The spinless Salpeter equation for a particle of mass 0.5 in a sum of two powers

In the continuum in three dimensions (ħ = c = 1), H = √(p² + 0.25) + V(r), with V = r^(3/2) + 15√r. Bound the lowest level E for ℓ = 0, 1 and 3. Gaps are relative to the kinetic energy, without the rest mass.

Bounds are rounded outwards (lower ones down, upper ones up). Gaps and other percentages come from the printed numbers.

Two local substitutes for the root give lower bounds. One is Herbst's inequality, which in the sector ℓ is |p| ≥ C/r with C = 2Γ(ℓ/2 + 1)²/Γ(ℓ/2 + ½)². It's applied after √(p² + 0.25) ≥ s|p| + 0.5√(1 − s²) for any s in [0, 1]. The other uses that the square root is operator monotone: for any φ(r), 0.25 + p² ≥ M = 0.25 + φ′ + (2ℓ + 2)φ/r − φ², so H ≥ V + √M if M ≥ 0. From above, the root lies below each tangent (0.25 + p² + μ²)/(2μ), which gives a Schrödinger operator, and Ritz's method can take it exactly in momentum space. All bounds are proved in interval arithmetic. Brackets show the gap to the best bound on the other side.

For ℓ = 0, where the kinetic energy is about 3.78 (uncertified):
- With C = 2/π and s = 0.99, V + 0.99C/r ≥ 9.937, with its minimum at r ≈ 0.19, and the mass adds about 0.071, so E ≥ 10.00 (61%).
- φ = 2.1/(0.5 + r) gives M = 0.25 + 4.2/(r(0.5 + r)) − 6.51/(0.5 + r)² and E ≥ 10.90 (38%), tightest at r ≈ 0.21.
- φ = 2.13/(0.5 + r) − 108r e^(−20r) gives M = 0.25 + 4.26/(r(0.5 + r)) − 6.6669/(0.5 + r)² − 324e^(−20r) + 2160r e^(−20r) + 460.08r e^(−20r)/(0.5 + r) − 11664r²e^(−40r) and E ≥ 11.30 (27%), tightest at r ≈ 0.061 and 0.26.
- The best φ solves a Klein–Gordon problem: a validated node count shows 0.25 + p² ≥ max(11.71 − V, 0)², so E ≥ 11.71 (16%).
- The nonrelativistic tangent μ = 0.5 adds 0.5 to the level of p² + V, at most 16.697, so E ≤ 17.20 (145%).
- The tangent μ = 4.4 adds about 2.228 to the level of p²/8.8 + V, at most 10.551, so E ≤ 12.78 (28%).
- The radial function e^(−5r) has ⟨V⟩ = 921√10 √π/640 ≈ 8.066 and ⟨p²⟩ = 25, so Jensen's inequality would put its kinetic term below 5.025. Its momentum density, ∝ p²/(p² + 25)⁴, gives about 4.285, so E ≤ 12.36 (17%).
- Polynomials of 4, 6 and 8 terms times e^(−5r) give E ≤ 12.3208, 12.3184 and 12.3184 (1.7 s).
So 11.71 ≤ E ≤ 12.3184, a gap of 16%. The last Ritz step gained under 0.1% of that.

For ℓ = 1, where the kinetic energy is about 4.79 (uncertified):
- With C = π/2 and s = 1, V + C/r ≥ 13.564, with its minimum at r ≈ 0.34, so E ≥ 13.56 (33%).
- φ = 4.4e^(−0.5r) gives M = 0.25 + 17.6e^(−0.5r)/r − 2.2e^(−0.5r) − 19.36e^(−r) and E ≥ 14.24 (19%), tightest at r ≈ 0.31.
- φ = 2e^(−0.5r) + 12.5r e^(−2r) gives M = 0.25 + 8e^(−0.5r)/r − e^(−0.5r) − 4e^(−r) + 62.5e^(−2r) − 25r e^(−2r) − 50r e^(−2.5r) − 156.25r²e^(−4r) and E ≥ 14.56 (13%), tightest at r ≈ 0.28.
- The best φ gives E ≥ 14.94 (4.6%).
- The nonrelativistic tangent μ = 0.5 adds 0.5 to the level of p² + V, at most 21.341, so E ≤ 21.85 (144%).
- The tangent μ = 5.4 adds about 2.723 to the level of p²/10.8 + V, at most 12.790, so E ≤ 15.52 (12%).
- The radial function r e^(−5.8r) has ⟨V⟩ ≈ 9.909 and ⟨p²⟩ = 33.64, so Jensen's inequality would put its kinetic term below 5.822. Its momentum density, ∝ p⁴/(p² + 33.64)⁶, gives about 5.280, so E ≤ 15.19 (5.2%).
- Polynomials of 4, 6 and 8 terms times r e^(−6r) give E ≤ 15.1605, 15.1602 and 15.1601 (1.6 s).
So 14.94 ≤ E ≤ 15.1601, a gap of 4.6%. The last Ritz step gained under 0.1% of that.

For ℓ = 3, where the kinetic energy is about 6.21 (uncertified):
- With C = 9π/8 and s = 1, V + C/r ≥ 17.955, with its minimum at r ≈ 0.56, so E ≥ 17.95 (17%).
- φ = 9e^(−0.5r) gives M = 0.25 + 72e^(−0.5r)/r − 4.5e^(−0.5r) − 81e^(−r) and E ≥ 18.50 (8.3%), tightest at r ≈ 0.63.
- φ = 9.66e^(−0.5r) − 42r e^(−5r) gives M = 0.25 + 77.28e^(−0.5r)/r − 4.83e^(−0.5r) − 93.3156e^(−r) − 378e^(−5r) + 210r e^(−5r) + 811.44r e^(−5.5r) − 1764r²e^(−10r) and E ≥ 18.75 (4.3%), tightest at r ≈ 0.53.
- The best φ gives E ≥ 18.955 (0.98%).
- The nonrelativistic tangent μ = 0.5 adds 0.5 to the level of p² + V, at most 28.2697, so E ≤ 28.770 (158%).
- The tangent μ = 6.8 adds about 3.4184 to the level of p²/13.6 + V, at most 15.8491, so E ≤ 19.268 (5.0%).
- The radial function r³ e^(−7.1r) has ⟨V⟩ ≈ 12.3024 and ⟨p²⟩ = 50.41, so Jensen's inequality would put its kinetic term below 7.1176. Its momentum density, ∝ p⁸/(p² + 50.41)¹⁰, gives about 6.7378, so E ≤ 19.041 (1.4%).
- Polynomials of 4, 6 and 8 terms times r³ e^(−8r) give E ≤ 19.01606, 19.01570 and 19.01570 (1.8 s).
So 18.955 ≤ E ≤ 19.01570, a gap of 0.98%. The last Ritz step gained under 0.1% of that.

The step from ℓ = 0 to ℓ = 1 is therefore between 2.62 and 3.46.